How much do the electrons of Sm⁴⁶⁺ repel?

Sm⁴⁶⁺ (sulfur-like samarium) has 16 electrons and a fixed nucleus, with H = Σᵢ(−½∇ᵢ² − 62/rᵢ) + W (continuum, nonrelativistic, atomic units), where W sums 1/rᵢⱼ over 120 pairs. Bound ⟨W⟩ and ⟨Σ1/rᵢ⟩ in an exact ground state, of energy E.

Bounds are rounded outwards (lower ones down, upper ones up). The gap and percentages come from the printed numbers.

The Hartree–Fock determinant [Ne] 3s² 3p⁴ ³P gives E ≤ −8067. So for any number t, a lower bound L on H + tW gives, in the ground state, t⟨W⟩ ≥ L − E ≥ L + 8067. Smearing the 16 electrons to Gaussians of width s lowers their repulsion, and their difference from a screening charge (charges q shaped like exp(−r²/a²)) has a positive Coulomb energy. Dropping that square gives Onsager's inequality W ≥ Σᵢu(rᵢ) − D, with u(r) = maxₛ[Σq erf(r/√(a² + s²))/r − 1/(√(2π)s)] and D = ΣΣqq′/√(π(a² + a′²)). That leaves independent electrons, whose lowest levels we add up. At t = 0, (q, a) = (1.9, 0.025), (6.7, 0.073), (7.4, 0.21) gives D ≤ 919.77 (the unrounded sum of self-energies near 57.6, 245, 104 and cross terms near 186, 75.0, 252). At a few radii, with one term for each Gaussian and the smeared electron's self-energy last, adding the terms as rounded:

r | best s | u(r) | screened charge 62 − ru
0.01 | 0.016 | 70 + 101 + 40 − 25 = 186 | 60.1
0.02 | 0.018 | 61 + 98 + 39 − 22 = 176 | 58.5
0.05 | 0.028 | 35.7 + 85.0 + 38.7 − 14.2 = 145.2 | 54.7
0.1 | 0.046 | 18.9 + 60.2 + 36.2 − 8.7 = 106.6 | 51.3
0.2 | 0.088 | 9.5 + 33.1 + 29.1 − 4.5 = 67.2 | 48.6
0.5 | 0.23 | 3.79 + 13.35 + 14.46 − 1.73 = 29.87 | 47.1

Lower bounds on the filled levels of −½∇² − 62/r + u are 1s² −1750.66, 2s² −369.11, 2p⁶ −358.73, 3s² −146.97, 3p⁴ −142.95, so E ≥ −7257.66 − 919.77 ≥ −8178. That gap, 111 or 1.4% of the upper bound's size, gets divided by t, so t can't be small, while a large t distorts the atom.

The ground state's kinetic energy is |E| (virial theorem), so rescaling it gives the sharper 2|E| − t⟨W⟩ ≤ 2√(|E||L|). As |E| − √(|E||L|) grows with |E| here, 8067 may stand for |E|. The table shows both versions.

t | L | ⟨W⟩, plain | ⟨W⟩, rescaled
−1 | −8970 | ≤ 903 | ≤ 880
−0.95 | −8929 | ≤ 908 | ≤ 885
−0.7 | −8725 | ≤ 940 | ≤ 922
−0.5 | −8566 | ≤ 998 | ≤ 984
−0.2 | −8331 | ≤ 1320 | ≤ 1310
0.5 | −7807 | ≥ 520 | ≥ 524
1 | −7454 | ≥ 613 | ≥ 625
1.5 | −7119 | ≥ 632 | ≥ 651
2 | −6802 | ≥ 632 | ≥ 659
3 | −6229 | ≥ 612 | ≥ 652
5 | −5422 | ≥ 529 | ≥ 581

At t = −1, the repulsion is gone, and L = −62²(2/2 + 8/8 + 6/18). Hence ⟨W⟩ ≤ 2(8067 − √(8067 × 8970))/(−1) ≤ 880.

At t = 2, with u and D multiplied by 3, (q, a) = (2, 0.027), (6.8, 0.087), (7, 0.29) gives 3D ≤ 2215.95 (the unrounded sum of self-energies near 177, 636, 202 and cross terms near 505, 163, 532) and, per electron, the lower bounds 1s² −1479.85, 2s² −191.27, 2p⁶ −167.18, 3s² −44.73, 3p⁴ −37.75, so H + tW ≥ −4585.78 − 2215.95 ≥ −6802. Hence ⟨W⟩ ≥ 2(8067 − √(8067 × 6802))/2 ≥ 659.

So 659 ≤ ⟨W⟩ ≤ 880, around the determinant's 860. The width is 26% of that value and 2.0 times the energy gap, and rescaling removed 18% of the plain interval. The virial theorem also gives 62⟨Σ1/rᵢ⟩ = ⟨W⟩ + 2|E|, so ⟨Σ1/rᵢ⟩ is between (659 + 16134)/62 ≥ 270.8 and (880 + 16356)/62 ≤ 278.0. The determinant has 2 × 61.48 + 2 × 14.47 + 6 × 14.43 + 2 × 5.97 + 4 × 5.91 ≈ 274.1, subshell by subshell. The ratio of repulsion to nuclear attraction, ⟨W⟩/(⟨W⟩ + 2|E|), lies between 0.038 and 0.052.